Bounds on the magnetization curve of the spin-1 Heisenberg antiferromagnet on the bilayer breathing kagome lattice, J = (1, 3/4, 1/2)

Spins 1 sit on the infinite bilayer breathing kagome lattice. Its 2D cell has six sites (A1 to A6), and A2(1,−1) is A2 shifted by (1,−1) cells. Each cell's 15 bonds form three symmetry classes:
class 1, J₁ = 1: A1–A2, A1–A3, A2–A3, A4–A5, A4–A6, A5–A6 (in a layer, making triangles)
class 2, J₂ = 3/4: A1–A2(1,−1), A1–A3(0,−1), A2–A3(−1,0), A4–A5(0,−1), A4–A6(1,−1), A5–A6(1,0) (in a layer, making triangles)
class 3, J₃ = 1/2: A1–A4, A2–A6, A3–A5 (rungs, making dimers)
H = Σ J Sᵢ·Sⱼ − h Σ Sᶻᵢ counts each bond once, with ħ = 1. Bound the ground-state energy per site e at every h ≥ 0, and the field h* at which all spins become polarized.

Decimal bounds and ranges are rounded outwards (lower ends down, upper ends up). Gaps come from the rounded bounds.

Let c₁, c₂, c₃ be the mean of ⟨S·S⟩ over each class, and m that of ⟨Sᶻ⟩. Then e = c₁ + (3/4)c₂ + (1/4)c₃ − hm. A piece with total spin T has Tᶻ ≤ T, so any rising line under its levels, plotted against T, is an operator inequality in Tᶻ. Averaged over the piece's symmetry copies, it holds for these means in any state. S₁, S₂, … are a piece's spins as listed, and a sum of spins shares its letter with its quantum number.

The bond A1–A2 has levels −2, −1, 1 at T = 0, 1, 2, so c₁ ≥ max[−2, 2m − 2, 4m − 3].
The bond A1–A2(1,−1) likewise gives c₂ ≥ max[−2, 2m − 2, 4m − 3].
The bond A1–A4 likewise gives c₃ ≥ max[−2, 2m − 2, 4m − 3].
(a) On the triangle {A1, A2, A3}, T = S₁+S₂+S₃ gives S₁·S₂ + S₁·S₃ + S₂·S₃ = (1/2)T(T+1) − 3. Its lowest level for each T is −3, −2, 0, 3 at T = 0, 1, 2, 3, and Tᶻ averages to 3m. So
  3c₁ ≥ max[−3, 3m − 3, 6m − 4, 9m − 6].
(b) The triangle {A1, A3(0,−1), A2(1,−1)} has the levels of (a), and Tᶻ averages to 3m. So
  3c₂ ≥ max[−3, 3m − 3, 6m − 4, 9m − 6].
(c) On the bow tie {A1, A2, A3, A3(0,−1), A2(1,−1)}, K = S₂+S₃, L = S₄+S₅, M = K+L and T = S₁+M give 2S₁·M + S₄·S₅ + S₂·S₃ = T(T+1) − M(M+1) + (1/2)L(L+1) + (1/2)K(K+1) − 6. Its lowest level for each T is −7, −8, −8, −8, 0, 10 at T = 0, 1, 2, 3, 4, 5, and Tᶻ averages to 5m. So
  5c₁ + 5c₂ ≥ max[−8, 40m − 32, 50m − 40].

Minimizing e under these, with c₁ ≤ 1, c₂ ≤ 1, c₃ ≤ 1 and |m| ≤ 1, gives a broken line:
h | optimal c₁, c₂, c₃ | optimal m | e ≥
0 to 3/4 | −1, −3/5, −2 | 0 | −39/20
3/4 to 9/4 | −4/5, −4/5, −8/5 | 1/5 | −9/5 − (1/5)h
9/4 to 4 | −2/3, −2/3, −4/3 | 1/3 | −3/2 − (1/3)h
4 to 9/2 | −1/3, −1/3, −1 | 1/2 | −5/6 − (1/2)h
9/2 to 25/4 | 0, 0, −1/3 | 2/3 | −1/12 − (2/3)h
above 25/4 | 1, 1, 1 | 1 | 2 − h
As e is concave in h, and its slope is at least −1, only the corners need proof, each by a positive combination of the inequalities. For example:
  h = 0: e = (1/4)c₃ + (1/4)c₁ + (3/4)(c₁ + c₂) ≥ −1/2 − 1/4 − 6/5 = −39/20
  h = 4: e = (1/4)(c₃ − 2m) + (c₁ − 2m) + (3/4)(c₂ − 2m) ≥ −1/2 − 4/3 − 1 = −17/6
  h = 25/4: e = (1/4)(c₃ − 4m) + (c₁ − 3m) + (3/4)(c₂ − 3m) ≥ −3/4 − 2 − 3/2 = −17/4

Trial states give upper bounds. In the cone state the spins have azimuth 0° at A1, 120° at A2, 240° at A3, 180° at A4, 60° at A5, 300° at A6 in every cell, and one polar angle θ. So e ≤ −(9/8) sin²θ + 2 cos²θ − h cos θ, which is least at cos θ = (4/25)h, up to 1.
State 1 has all spins up: c₁ = 1, c₂ = 1, c₃ = 1 and m = 1, so e ≤ 2 − h.

The pieces are added one at a time below. Gaps are relative to 1.125, the size of the trial energy at h = 0. The last column is what the inequalities allow once e is at most the trial energy, before that is rounded.
h | e ≥ from bonds | with (a) | with (b) | with (c) | e ≤ | gap | m over its saturated value
0 | −4.000 | −3.000 | −2.250 | −1.950 | −1.125 (cone) | 73% | ≤ 0.43
1 | −4.000 | −3.000 | −2.250 | −2.000 | −1.205 (cone) | 71% | ≤ 0.54
2 | −4.000 | −3.000 | −2.250 | −2.200 | −1.445 (cone) | 67% | ≤ 0.66
3 | −4.000 | −3.000 | −2.500 | −2.500 | −1.845 (cone) | 58% | ≤ 0.74
4 | −4.000 | −3.334 | −2.834 | −2.834 | −2.405 (cone) | 38% | 0.14 to 0.82
5 | −4.500 | −3.834 | −3.417 | −3.417 | −3.125 (cone) | 26% | 0.31 to 0.90
6 | −5.000 | −4.334 | −4.084 | −4.084 | −4.005 (cone) | 7.0% | 0.61 to 0.98

Above h = 25/4 the lower bound equals the polarized state's energy, so h* ≤ 25/4 = 6.25. The cone is lower than that state up to h = 25/4. So h* = 25/4 exactly.